Ground-state bootstrap of a chain of quartic oscillators

On the whole of ℝ³, with ħ = 1, H = ½(p_x² + p_y² + p_z²) + V and
  V = (x² + y² + z²) + (x⁴ + y⁴ + z⁴) − 0.25(xy + yz).
Bound the ground energy E₀ on both sides.

Bounds, including derived ones, are rounded outwards (lower ones down, upper ones up). Widths, growth factors and percentages come from the printed numbers, and keep two significant digits.

Expanded, V = x⁴ + y⁴ + z⁴ + x² − 0.25xy + y² − 0.25yz + z². The ground state is invariant under (x, y, z) → (−x, −y, −z) and (x, z) → (z, x). The partial derivatives of V are
  V_x = 4x³ + 2x − 0.25y
  V_y = 4y³ − 0.25x + 2y − 0.25z
  V_z = 4z³ − 0.25y + 2z
Stationarity, ⟨[H, O]⟩ = 0, gives
  O = xp_x: ⟨p_x²⟩ = 4⟨x⁴⟩ + 2⟨x²⟩ − 0.25⟨xy⟩
  O = yp_y: ⟨p_y²⟩ = 4⟨y⁴⟩ − 0.25⟨xy⟩ + 2⟨y²⟩ − 0.25⟨yz⟩
  O = xp_y − yp_x: −4⟨x³y⟩ + 4⟨xy³⟩ − 0.25⟨x²⟩ − 0.25⟨xz⟩ + 0.25⟨y²⟩ = 0
  O = yp_z − zp_y: −4⟨y³z⟩ + 4⟨yz³⟩ + 0.25⟨xz⟩ − 0.25⟨y²⟩ + 0.25⟨z²⟩ = 0
So E₀ = ⟨ε⟩, with ε = 3x⁴ + 3y⁴ + 3z⁴ + 2x² − 0.5xy + 2y² − 0.5yz + 2z².

Every state has ⟨O†O⟩ ≥ 0, and the ground state also has ⟨O†[H, O]⟩ ≥ 0, as O cannot lower its energy. For O = ∂_x + W, with a polynomial W, these are ⟨P⟩ ≥ 0 and ⟨N⟩ ≥ 0, where
  P = xV_x + W² − W_x, N = ½V_xx − 2WV_x + 0.5|∇W|², and likewise in the other variables.

From below:
  O = ∂_x + 1.8x − 0.1y: P₁ = 4x⁴ + 5.24x² − 0.61xy + 0.01y² − 1.8
  O = ∂_y − 0.1x + 1.8y − 0.1z: P₂ = 4y⁴ + 0.01x² − 0.61xy + 0.02xz + 5.24y² − 0.61yz + 0.01z² − 1.8
  O = ∂_z − 0.1y + 1.8z: P₃ = 4z⁴ + 0.01y² − 0.61yz + 5.24z² − 1.8
  ε − 0.5P₁ − 0.5P₂ − 0.5P₃ = x⁴ + y⁴ + z⁴ − 0.625x² + 0.11xy − 0.01xz − 0.63y² + 0.11yz − 0.625z² + 2.7
This equals 2.32 + vᵀGv, where the positive pivots of G's Gaussian elimination show that it is a sum of squares:
  v = (z², yz, y², xz, xy, x², 1), G = [1, 0, −0.1, 0, −0.1, −0.1, −0.3125; 0, 0.2, 0, 0.1, 0, −0.1, 0.055; −0.1, 0, 1, 0, 0, −0.1, −0.315; 0, 0.1, 0, 0.2, 0.1, 0, −0.005; −0.1, 0, 0, 0.1, 0.2, 0, 0.055; −0.1, −0.1, −0.1, 0, 0, 1, −0.3125; −0.3125, 0.055, −0.315, −0.005, 0.055, −0.3125, 0.38], pivots ≈ 1.0, 0.20, 0.99, 0.15, 0.12, 0.90, 0.0041
Hence E₀ ≥ 2.32.

From above:
  O = ∂_x + 2.5x: N₄ = −20x⁴ − 4x² + 1.25xy + 4.125
  O = ∂_y + 2.5y: N₅ = −20y⁴ + 1.25xy − 4y² + 1.25yz + 4.125
  O = ∂_z + 2.5z: N₆ = −20z⁴ + 1.25yz − 4z² + 4.125
  −ε − 0.22N₄ − 0.22N₅ − 0.22N₆ = 1.4x⁴ + 1.4y⁴ + 1.4z⁴ − 1.12x² − 0.05xy − 1.12y² − 0.05yz − 1.12z² − 2.7225
This equals −3.46 + vᵀGv:
  v = (z², yz, y², xy, x², 1), G = [1.4, 0, −0.04, 0, 0, −0.56; 0, 0.08, 0, 0, 0, −0.025; −0.04, 0, 1.4, 0, −0.04, −0.56; 0, 0, 0, 0.08, 0, −0.025; 0, 0, −0.04, 0, 1.4, −0.56; −0.56, −0.025, −0.56, −0.025, −0.56, 0.7375], pivots ≈ 1.4, 0.080, 1.4, 0.080, 1.4, 0.023
Hence E₀ ≤ 3.46.

Give weight 1 to x, y and z and weight 2 to each momentum. Both conditions, for all O up to a total weight, and stationarity, for products of two such O, form a semidefinite program in the moments. Its least and greatest ⟨H⟩ bound E₀, and its duals are checked exactly. The width between the bounds is relative to the zero-point energy, E₀ − min V ≈ 2.78.

constraints | free moments | lower | upper | width | seconds
⟨V⟩ with position moments only | 13 | −0.0001 | none | — | 0.03
weight 2, without ⟨O†[H, O]⟩ ≥ 0 | 12 | 2.41 | none | — | 0.04
weight 2 (13 operators) | 12 | 2.41 | 3.40 | 0.36 | 0.07
weight 3 (32 operators) | 32 | 2.7752 | 2.805 | 0.011 | 0.2
weight 4 (71 operators) | 65 | 2.7771677 | 2.77745 | 1.0×10⁻⁴ | 1
weight 5 (140 operators) | 129 | 2.77717370 | 2.77717387 | 6.1×10⁻⁸ | 8

Trial states give E₀ ≤ 2.7788 (Hartree product) and E₀ ≤ 2.77717371 (24 oscillator states a variable). The bootstrap's upper bound passes the first at weight 4.

With constraints left out at weight 4, each bound's distance from the opposite end of the best interval, [2.77717370, 2.77717371], grows by the factor in brackets:

restriction | lower | upper
no product of two momenta | 2.777124 (×8.3) | 2.77746 (×1.0)
no O above weight 2 mixes variables | 2.777162 (×1.9) | 2.77748 (×1.1)
⟨O†O⟩ only without momenta | 2.42 (×59000) | 2.836 (×210)
⟨O†[H, O]⟩ ≥ 0 only to weight 3, stationarity kept | 2.7752 (×330) | 2.805 (×100)
no O of weight 4 acts on y | 2.77653 (×110) | 2.7865 (×34)

The same constraints bound other means. The further columns are uncertified.

mean of | certified at weight 4 | a loose optimum at weight 2, without ⟨O†[H, O]⟩ ≥ 0 | Hartree product state
x² | [0.23379, 0.23396] | 0.28 | 0.23
y² | [0.23400, 0.23418] | 0.28 | 0.23
xy | [0.006380, 0.006423] | 0.011 | 0 within 10⁻⁴
xz | [0.000233, 0.000293] | 0.00068 | 0 within 10⁻⁴
x⁴ | [0.15318, 0.15332] | 0.080 | 0.15
p_x² | [1.07903, 1.07927] | 0.88 | 1.08

O = 0.78x + y + 0.78z − 0.05x³ − 0.05z³ has zero mean, ⟨O[H, O]⟩ ≤ 1.0572 and ⟨O²⟩ ≥ 0.5147, so E₁ − E₀ ≤ 2.055 (diagonalization gives 2.048). A Gaussian with variances 0.23, 0.23 and 0.23 gives E₀ ≤ 2.7966, above the best upper bound by 0.70% of the zero-point energy. The harmonic approximation min V + ½Σω, with min V ≈ 0 and ω ≈ 1.28, 1.41, 1.53, gives 2.11, which is provably too low.